Building Bazley's bound for ¹Σ⁺, ³Σ⁺ and ³Π in BeLiHe⁷⁺ (line, R = 0.5 bohr)

Two electrons move in the continuum around fixed nuclei: Be, He and Li lie on a line in that order, with spacing R, where R = 0.5. In atomic units Ĥ = h₁ + h₂ + 1/r₁₂, with h = −∇²/2 − 4/r_Be − 2/r_He − 3/r_Li. Energies omit the nuclear repulsion, 6/0.5 + 8/0.5 + 12/1 = 40. The point group is C∞v, of whose rotations about the z axis only multiples of 45° are used to sort the states. In each of the sectors ¹Σ⁺ (totally symmetric), ³Σ⁺ and ³Π (transforming like x), the levels are E₀ ≤ E₁ ≤ …, with each multiplet counted once. Which configurations carry the lower bound on E₀?

Bounds are rounded outwards (lower ones down, upper ones up). Gaps and percentages come from the printed numbers.

The states of h below −1.92 are counted by the eigenvalues above 1 of its Birman–Schwinger kernel. Expanding that in 1950 Sturmians, with a bound on the rest, shows that eigenvalue number 31 is at most 0.976, so there are only 30: 10×σ + 6×π + 3×δ + φ. Gaussian orbitals |i⟩ approximate those, and 3×σ + 2×π more, marked °, allow for correlation. Bounds on their residuals prove h ≥ Σ eᵢ|i⟩⟨i| − 1.92(1 − P), where P projects on all 37. These are the main ones used below, with their radius about the centre of charge, their mean inverse distance from each kind of centre (which shows where they sit) and their e:

orbital | √⟨r²⟩ | ⟨1/r_Be⟩ | ⟨1/r_He⟩ | ⟨1/r_Li⟩ | e
1σ | 0.500 | 3.40 | 2.68 | 1.49 | −15.836
2σ | 0.646 | 2.07 | 2.06 | 2.84 | −11.914
1π | 0.866 | 1.34 | 1.47 | 1.18 | −7.201
3σ | 0.974 | 1.46 | 1.87 | 1.57 | −6.524
4σ | 1.2 | 1.30 | 1.08 | 1.11 | −5.574
5σ | 1.5 | 0.92 | 0.88 | 0.98 | −4.617
2π | 1.2 | 1.00 | 0.98 | 1.02 | −4.598
3π | 1.9 | 0.71 | 0.76 | 0.66 | −3.597
6σ | 2.1 | 0.68 | 0.82 | 0.70 | −3.270
7σ | 2.3 | 0.67 | 0.59 | 0.62 | −2.928
6π | 3.2 | 0.44 | 0.46 | 0.41 | −2.142
10σ | 3.5 | 0.41 | 0.48 | 0.42 | −1.976
11σ° | 1.3 | 3.04 | 1.43 | 1.97 | −1.371
8π° | 1.6 | 1.49 | 1.68 | 1.15 | −0.319
13σ° | 1.6 | 1.37 | 3.04 | 1.61 | 0.053

Without repulsion a configuration has its bare energy, the sum of its e. A state with an electron outside P is only known to lie above −15.836 − 1.92 = −17.756, a ceiling on every bound from these orbitals. Bazley's projection restores part of the repulsion: by Cauchy–Schwarz, 1/r₁₂ is at least the operator that is (Q r₁₂ Q)⁻¹ on a set Q of configurations and 0 elsewhere, so that replacement lowers every level. A bound is set either by an eigenvalue of the matrix inside Q or by something left outside. Q starts from the lowest configuration. Each later step adds the lowest one outside if that holds the bound down, and otherwise the one that gains most at that step. The first few give a certificate: with their bare energies D on a diagonal and a rounded matrix M ≥ Q r₁₂ Q, completing squares in D + M⁻¹ − x leaves as many negative ones as there are eigenvalues below x. That is done with the exact M⁻¹ and shown rounded, without terms under 0.0005, and rounding M and x can leave it a little below the table's row for the same configurations. The conclusions use each table's last row, and not these short certificates.

¹Σ⁺ has 13·14/2 (σ⊗σ) + 8·9/2 (π⊗π) + 3·4/2 (δ⊗δ) + 1·2/2 (φ⊗φ) = 134 configurations. From above, 256 correlated Gaussians give −29.5111, which leaves 2.1609 to recover from bare (1σ)².

added to Q | its bare energy | bound set by | E₀ ≥ | recovered
(1σ)² | −15.836 − 15.836 = −31.672 | Q's matrix | −29.965 | 79.0%
(2σ)² | −11.914 − 11.914 = −23.828 | Q's matrix | −29.906 | 81.7%
1σ 3σ | −15.836 − 6.524 = −22.360 | Q's matrix | −29.879 | 83.0%
1σ 2σ | −15.836 − 11.914 = −27.750 | Q's matrix | −29.860 | 83.9%
1σ 4σ | −15.836 − 5.574 = −21.410 | Q's matrix | −29.840 | 84.8%
1σ 11σ° | −15.836 − 1.371 = −17.207 | Q's matrix | −29.829 | 85.3%
1σ 7σ | −15.836 − 2.928 = −18.764 | Q's matrix | −29.817 | 85.8%
all 134 |  | Q's matrix | −29.655 | 93.3%

For the first three, with x = −29.884:

rows of M | rows of M⁻¹, to four decimals | diagonal of D + M⁻¹ − x
0.587  −0.135  0.121 | 1.8036  0.2758  −0.1775 | 0.0156
−0.135  0.774  −0.169 | 0.2758  1.3854  0.2076 | 7.4414
0.121  −0.169  0.967 | −0.1775  0.2076  1.0926 | 8.6166

The quadratic form is about 8.617(v₃ − 0.021v₁ + 0.024v₂)² + 7.436(v₂ + 0.038v₁)² + 0.0014v₁². Outside Q nothing is below 1σ 2σ at −27.750, so E₀ ≥ −29.884, against the table's −29.879.

³Σ⁺ has 13·12/2 (σ⊗σ) + 8·7/2 (π⊗π) + 3·2/2 (δ⊗δ) = 109 configurations. From above, 256 correlated Gaussians give −26.5312, which leaves 1.2188 to recover from bare 1σ 2σ.

added to Q | its bare energy | bound set by | E₀ ≥ | recovered
1σ 2σ | −15.836 − 11.914 = −27.750 | Q's matrix | −26.670 | 88.6%
2σ 3σ | −11.914 − 6.524 = −18.438 | Q's matrix | −26.627 | 92.1%
1σ 3σ | −15.836 − 6.524 = −22.360 | Q's matrix | −26.618 | 92.9%
1σ 5σ | −15.836 − 4.617 = −20.453 | Q's matrix | −26.613 | 93.3%
2σ 6σ | −11.914 − 3.270 = −15.184 | Q's matrix | −26.607 | 93.8%
2σ 13σ° | −11.914 + 0.053 = −11.861 | Q's matrix | −26.600 | 94.4%
2σ 10σ | −11.914 − 1.976 = −13.890 | Q's matrix | −26.595 | 94.8%
all 109 |  | Q's matrix | −26.556 | 98.0%

For the first three, with x = −26.619:

rows of M | rows of M⁻¹, to four decimals | diagonal of D + M⁻¹ − x
0.926  −0.215  −0.098 | 1.1388  0.2068  0.1022 | 0.0078
−0.215  1.167  0.034 | 0.2068  0.8953  −0.0099 | 9.0763
−0.098  0.034  1.023 | 0.1022  −0.0099  0.9876 | 5.2466

The quadratic form is about 9.076(v₂ + 0.023v₁ − 0.001v₃)² + 5.247(v₃ + 0.020v₁)² + 0.0010v₁². Outside Q nothing is below 1σ 4σ at −21.410, so E₀ ≥ −26.619, against the table's −26.618.

³Π has 13·8 (σ⊗π) + 8·3 (π⊗δ) + 3·1 (δ⊗φ) = 131 configurations. From above, 256 correlated Gaussians give −21.8572, which leaves 1.1798 to recover from bare 1σ 1π.

added to Q | its bare energy | bound set by | E₀ ≥ | recovered
1σ 1π | −15.836 − 7.201 = −23.037 | Q's matrix | −22.004 | 87.6%
1σ 3π | −15.836 − 3.597 = −19.433 | Q's matrix | −21.981 | 89.5%
1σ 8π° | −15.836 − 0.319 = −16.155 | Q's matrix | −21.971 | 90.4%
1σ 6π | −15.836 − 2.142 = −17.978 | Q's matrix | −21.958 | 91.5%
2σ 2π | −11.914 − 4.598 = −16.512 | Q's matrix | −21.948 | 92.3%
1π 4σ | −7.201 − 5.574 = −12.775 | Q's matrix | −21.940 | 93.0%
1π 3σ | −7.201 − 6.524 = −13.725 | Q's matrix | −21.935 | 93.4%
all 131 |  | Q's matrix | −21.889 | 97.3%

For the first three, with x = −21.973:

rows of M | rows of M⁻¹, to four decimals | diagonal of D + M⁻¹ − x
0.969  −0.217  −0.086 | 1.0727  0.1425  0.0994 | 0.0087
−0.217  1.808  −0.250 | 0.1425  0.5873  0.1237 | 3.1273
−0.086  −0.250  1.286 | 0.0994  0.1237  0.8083 | 6.6263

The quadratic form is about 6.626(v₃ + 0.015v₁ + 0.019v₂)² + 3.125(v₂ + 0.045v₁)² + 0.0009v₁². Outside Q nothing is below 1σ 2π at −20.434, so E₀ ≥ −21.973, against the table's −21.971.

Taking out of the full Q every configuration with an orbital of one symmetry lowers the bounds by:

orbitals | ¹Σ⁺ | ³Σ⁺ | ³Π
σ | 2.017 (to bare (1σ)²) | 1.194 (to bare 1σ 2σ) | 1.148 (to bare 1σ 1π)
π | 0.052 | 0.008 | 1.148 (to bare 1σ 1π)
δ | under 0.001 | under 0.001 | 0.007
φ | under 0.001 | unused | under 0.001

The full bounds took 14 s. In the vector that attains each (uncertified), the slack comes from the projected repulsion and from replacing h by e. Those two parts reach from the unrounded bound up to that vector's own true energy, and so need not add up to the gap to the Gaussians' upper bound. That gap is also given relative to the ionization energy (the ion's ground energy, from a separate trial function, less this level's upper bound: −15.831 + 29.511 = 13.680 for ¹Σ⁺, −15.831 + 26.531 = 10.700 for ³Σ⁺, −15.831 + 21.857 = 6.026 for ³Π).

sector | leading weights | true − projected repulsion | ⟨h₁ + h₂⟩ − bare | gap
¹Σ⁺ | (1σ)² 0.987, 1σ 2σ 0.0074, (2σ)² 0.0025 | 2.0775 − 1.9334 = 0.1441 | 0.0140 | 0.1439 (1.1%)
³Σ⁺ | 1σ 2σ 0.998, 2σ 3σ 0.00080, 1σ 3σ 0.00054 | 1.1917 − 1.1768 = 0.0149 | 0.0113 | 0.0248 (0.23%)
³Π | 1σ 1π 0.993, 1σ 3π 0.0035, 1σ 2π 0.0011 | 1.1444 − 1.1187 = 0.0257 | 0.0094 | 0.0318 (0.53%)